Moment hierarchy for the spin-3/2 Heisenberg model on a modulated kagome lattice, J = (0.6, 1, 0.3, 0.4)

Spins 3/2 sit on an infinite kagome lattice with a periodic pattern of couplings. Its 2D cell has three sites (A1, A2, B), and B(0,−1) is B shifted by (0,−1) cells. Each cell's six bonds form four symmetry classes:
class 1, J₁ = 0.6: A1–A2 (making dimers)
class 2, J₂ = 1: A1–B, A2–B (making three-site paths)
class 3, J₃ = 0.3: A1–B(0,−1), A2–B(−1,0) (making three-site paths)
class 4, J₄ = 0.4: A1–A2(1,−1) (making dimers)
H = Σ J Sᵢ·Sⱼ counts each bond once, with ħ = 1. Bound the ground-state energy per site, e.

Bounds and proved ranges are rounded outwards (lower ends down, upper ends up). Gaps and percentages come from the printed numbers.

Let c₁, c₂, c₃, c₄ be the means of ⟨S·S⟩ over each class. Then e = 0.2 c₁ + (2/3)c₂ + 0.2 c₃ + (2/15)c₄. Adding angular momenta shows c₂ + c₄ ≥ −6 on a two-arm star (A1, B, A2(1,−1)), 2c₂ ≥ −6 on a two-arm star (B, A1, A2), 2c₃ + c₄ ≥ −21/4 on a triangle (A1, B(0,−1), A2(1,−1)) and c₁ + 2c₂ ≥ −21/4 on a triangle (A1, A2, B). Multiplying by 1/30, 7/60, 0.1 and 0.2 and summing gives e ≥ −2.4750.

Any state bounds e from above. These repeat a unit along the given cell vectors, perhaps with commuting or disjoint gates on top, so that interval arithmetic can evaluate them on the infinite lattice.
optimized unit | repeated by | e ≤
twelve unentangled spins | (2,−2) (1,1) | −1.4593
twelve spins with 24 commuting gates exp(−iθSᶻSᶻ), one a bond, in local axes | (2,−2) (1,1) | −1.7940
two 6-site clusters | (2,0) (0,2) | −1.8688
two 6-site clusters joined by four 2-site gates | (2,0) (0,2) | −1.9095

The matrix ⟨P†Q⟩ over any list of operators is positive semidefinite in every state. A ground state averaged over symmetries keeps its energy, so entries can be equated under translations and 2 point operations, and many vanish or coincide by spin symmetries and time reversal. Optimizing over the remaining entries, or moments, is a semidefinite program, whose dual certificate is verified in interval arithmetic. Lists are centred on A1 and B, with 1 included, and reach is the sum of an operator's sites' distances from the centre, in bonds. For example, with A1, A2, B as sites 0 to 2, the matrix's real part, summed over components, includes
P \ Q | S₀ | S₁ | S₂ | iS₀×S₁ | iS₀×S₂
S₀ | 15/4 | c₁ | c₂ | −c₁ | −c₂
S₁ | c₁ | 15/4 | c₂ | c₁ | 0
S₂ | c₂ | c₂ | 15/4 | 0 | c₂
iS₀×S₁ | −c₁ | c₁ | 0 | 225/16 − c₁ − ⟨(S₀·S₁)²⟩ | (15/4)c₂ − Re⟨(S₀·S₁)(S₀·S₂)⟩
iS₀×S₂ | −c₂ | 0 | c₂ | (15/4)c₂ − Re⟨(S₀·S₁)(S₀·S₂)⟩ | 225/16 − c₂ − ⟨(S₀·S₂)²⟩

rung | operators added (how many at each centre) | moments | e ≥ | relative gap to −1.9095 | uncertified c₁, c₂, c₃, c₄ | seconds
1 | Sᵢ to reach 1 (5+5) | 10 | −2.4323 | 27% | 1.45, −3.12, −1.41, −2.70 | <0.1
2 | Sᵢ to reach 3 (27+27) | 75 | −2.4323 | 27% | 1.46, −3.12, −1.41, −2.70 | <0.1
3 | Sᵢ·Sⱼ on bonds to reach 3 (14+14) | 146 | −2.4323 | 27% | 1.45, −3.12, −1.41, −2.70 | <0.1
4 | Sᵢ×Sⱼ on bonds to reach 5 (34+34) | 496 | −2.0697 | 8.4% | 0.24, −2.47, −0.74, −2.44 | 0.2
5 | rank-2 SᵢSⱼ on bonds to reach 3 (14+14) | 496 | −2.0697 | 8.4% | 0.24, −2.47, −0.74, −2.44 | 0.2
6 | products of spins two steps apart to reach 2 (36+36) | 1161 | −2.0572 | 7.7% | 0.21, −2.45, −0.68, −2.47 | 1
7 | three-spin products to reach 2 (24+24) | 1396 | −2.0223 | 5.9% | 0.58, −2.53, −0.65, −2.41 | 1
8 | Sᵢ·Sⱼ on bonds to reach 5 (34+34); Sᵢ×Sⱼ on bonds to reach 6 (44+44); rank-2 SᵢSⱼ on bonds to reach 5 (34+34); products of spins two steps apart to reach 3 (60+60); three-spin products to reach 4 (88+88) | 4414 | −2.0109 | 5.3% | 0.63, −2.54, −0.60, −2.43 | 24
Rank 2 is the symmetric traceless part of the tensor product, and pairs two steps apart get all three products. Three-spin products live on connected triples, as Sᵢ(Sⱼ·Sₖ) and Sᵢ·(Sⱼ×Sₖ). The levels of a two-arm star require 2c₂ ≥ −6, but rungs 1, 2 and 3 have −6.24, −6.24 and −6.24. Rung 4 has −4.94. Here and below, a list inherits the bound of any list that it contains, where that is higher than its own solve gave.

Starting from rung 7's −2.0223, each group of operators is either dropped or extended by one shell, and the extensions' gains were used to choose rung 8:
operators | e ≥ if dropped | next reach (how many) | moments | e ≥ if extended
Sᵢ | −2.0622 | 4 (45+45) | 1837 | −2.0222
Sᵢ·Sⱼ on bonds | −2.0329 | 4 (18+18) | 1454 | −2.0221
Sᵢ×Sⱼ on bonds | −2.0853 | 6 (44+44) | 1628 | −2.0219
rank-2 SᵢSⱼ on bonds | −2.0223 | 4 (18+18) | 1454 | −2.0223
products of spins two steps apart | −2.0275 | 3 (60+60) | 1816 | −2.0209
three-spin products | −2.0572 | 3 (56+56) | 2054 | −2.0147
Dropping Sᵢ×Sⱼ on bonds costs most, 0.063 or 56% of that rung's gap. Of the extensions that were run, that of three-spin products gains most, 0.0076 or 6.7% of that rung's gap.

Rung 8 raises the −2.4750 worked out above to −2.0109, with a separate certificate that isn't printed. So −2.0109 ≤ e ≤ −1.9095, which is 0.4502 to 0.5516 below the unentangled state's −1.4593. Diagonalizing 9 sites with periods (1,1) (1,−2) gives an uncertified −1.9470. Minimizing and maximizing a mean under rung 7 and e ≤ −1.9095 bounds it too.
symmetry-averaged mean | rung 8, uncertified | best trial state | proved range
c₁ | 0.631 | 1.485 | −1.575 to 2.246
c₂ | −2.541 | −2.731 | −2.989 to −1.748
c₃ | −0.597 | −0.196 | not run
c₄ | −2.426 | −2.600 | −3.204 to −0.413
S·S on A1–A2(1,0) (2 steps) | 0.404 | not run | −1.452 to 2.044
S·S on A1–B(−1,0) (2 steps) | −0.203 | not run | −2.215 to 1.922
S·S on A1–A1(1,0) (3 steps) | −0.100 | not run | ≥ −2.608
S·S on A1–A2(−1,0) (3 steps) | 0.441 | not run | not run
S·S on A1–A1(1,1) (4 steps) | 0.440 | not run | not run

At other values of J₁, rung 7 and a state with commuting gates, its repeating unit and angles chosen afresh for each row, give these bounds, beside the rung's uncertified means:
J₁ | e ≥ | e ≤ | relative gap | c₁ | c₂ | c₃ | c₄ | S·S on A1–A2(1,0)
0 | −2.3795 | −2.2190 | 7.2% | 2.14 | −2.93 | −0.65 | −2.23 | 0.58
0.2 | −2.2392 | −2.0730 | 8.0% | 2.06 | −2.91 | −0.63 | −2.34 | 0.54
0.4 | −2.1093 | −1.9283 | 9.4% | 1.78 | −2.84 | −0.59 | −2.50 | 0.45
0.8 | −2.0353 | −1.7678 | 15% | −0.84 | −2.09 | −0.80 | −1.92 | 0.47
1 | −2.1196 | −1.8310 | 16% | −1.61 | −1.79 | −0.90 | −1.58 | 0.41
1.4 | −2.3930 | −2.0840 | 15% | −2.40 | −1.35 | −1.04 | −1.24 | 0.32